A sum of squares for a Kitaev–Γ model on an infinite chain with second-neighbour bonds

Each site has a spin ½ with Pauli matrices X, Y, Z, and a string is a product of these. H is the sum of h over all shifts of the site numbers. Enclose the ground-state energy per site, e₀, for
  h = Z₁Z₂ + X₁X₃ + 2X₁Y₂ + 2Y₁X₂ + Y₁Z₃ + Z₁Y₃

Bounds are rounded outwards (lower ones down, upper ones up). Unless stated otherwise, percentages come from the rounded numbers as printed.

Giving each term its own lowest eigenvalue, e₀ ≥ −8. The aim is to write the energy as a constant plus squares A†A, whose means cannot be negative. H is unchanged by shifts. Average the ground state over them, and write ≃ between operators that then have equal means. In A†A, two strings with real coefficients leave a cross term only if they commute, and a relative factor i reverses that. Take
  A₁ = 3Z₁ − 5Y₁ − 7Z₃ + 3Y₃ − 4iX₁X₂ − iY₁Z₂ + 3iY₁Y₂ + 5iZ₁X₃ − 8iX₁Y₃ + 5iZ₂Y₃ − 9iY₂Y₃
    A₁†A₁ = 313 − 12Z₁Z₃ + 168Z₁Y₃ + 24Y₁X₂ − 86X₁Z₂ + 162X₁Y₂ − 46Y₁Y₃ + 150Y₁Z₃ + 40Z₁X₂ + 162X₁X₃ − 70Z₂X₃ + 126Y₂X₃ + 8Z₁Y₂ + 24Z₁Z₂ + 64X₂Y₃ ≃ 313 − 12Z₁Z₃ + 168Z₁Y₃ + 150Y₁X₂ − 86X₁Z₂ + 226X₁Y₂ − 46Y₁Y₃ + 150Y₁Z₃ − 30Z₁X₂ + 162X₁X₃ + 8Z₁Y₂ + 24Z₁Z₂
  A₂ = 9 + 4Z₁Z₂ + X₁X₃ + 5X₁Y₂ + 6Y₁X₂ + 3Z₂Z₃ + 3X₂Y₃ + 6Y₂X₃ − 4iX₁Z₂Z₃ + 6iZ₁Y₂Z₃ + iZ₁Y₂Y₃
    A₂†A₂ = 266 + 126Z₁Z₂ + 78X₁X₃ + 150X₁Y₂ + 196Y₁X₂ + 90Z₂Z₃ + 98X₂Y₃ + 136Y₂X₃ + 12Z₁Z₃ + 92Y₁Z₃ + 88X₂Z₃ − 8Z₂Y₃ + 46Y₁Y₃ + 36Z₁X₂ + 72Z₁Y₃ ≃ 266 + 216Z₁Z₂ + 78X₁X₃ + 248X₁Y₂ + 332Y₁X₂ + 12Z₁Z₃ + 92Y₁Z₃ + 88X₁Z₂ − 8Z₁Y₂ + 46Y₁Y₃ + 36Z₁X₂ + 72Z₁Y₃
Let W = A₁†A₁ + A₂†A₂, and compare it with the energy term by term:
operator | coefficient in W | in 240h
Z₁Z₂ | 24 + 216 = 240 | 240
X₁X₃ | 162 + 78 = 240 | 240
X₁Y₂ | 226 + 248 = 474 | 480
Y₁X₂ | 150 + 332 = 482 | 480
Y₁Z₃ | 150 + 92 = 242 | 240
Z₁Y₃ | 168 + 72 = 240 | 240
Z₁Z₃ | −12 + 12 = 0 | 0
X₁Z₂ | −86 + 88 = 2 | 0
Y₁Y₃ | −46 + 46 = 0 | 0
Z₁X₂ | −30 + 36 = 6 | 0
Z₁Y₂ | 8 − 8 = 0 | 0
1 | 313 + 266 = 579 | 0
So 240h ≃ W − 579 + 6X₁Y₂ − 2Y₁X₂ − 2Y₁Z₃ − 2X₁Z₂ − 6Z₁X₂. As ⟨W⟩ ≥ 0 and no string's mean exceeds 1 in size, e₀ ≥ (−579 − 6 − 2 − 2 − 2 − 6)/240 = −2.4875.

For an upper bound, take these blocks side by side (unnormalized, with Z = 1 on ↑), repeated every two sites:
  (2 − 3i)|↑⟩ + 7|↓⟩ on site 1, with ⟨X₁⟩ = 14/31, ⟨Y₁⟩ = 21/31, ⟨Z₁⟩ = −18/31
  7|↑⟩ + (−2 − 3i)|↓⟩ on site 2, with ⟨X₂⟩ = −14/31, ⟨Y₂⟩ = −21/31, ⟨Z₂⟩ = 18/31
A term's mean is the product of its parts' means in the blocks. The terms of h and of its shift by 1 give e₀ ≤ [(−18/31)·(18/31) + (14/31)·(14/31) + 2·(14/31)·(−21/31) + 2·(21/31)·(−14/31) + (21/31)·(−18/31) + (−18/31)·(21/31) + (18/31)·(−18/31) + (−14/31)·(−14/31) + 2·(−14/31)·(21/31) + 2·(−21/31)·(14/31) + (−21/31)·(18/31) + (18/31)·(−21/31)]/2 = −2060/961 ≤ −2.1436.

Hence −2.4875 ≤ e₀ ≤ −2.1436, a gap of 16% of the trial energy's depth below the spectrum's mean (at 0). A ring of 12 sites gives −2.202 (uncertified). Of the unrounded lower bound's slack in that ring, in shares rounded to add up, the squares in turn hold 49%, 29%, and the leftover terms 22%.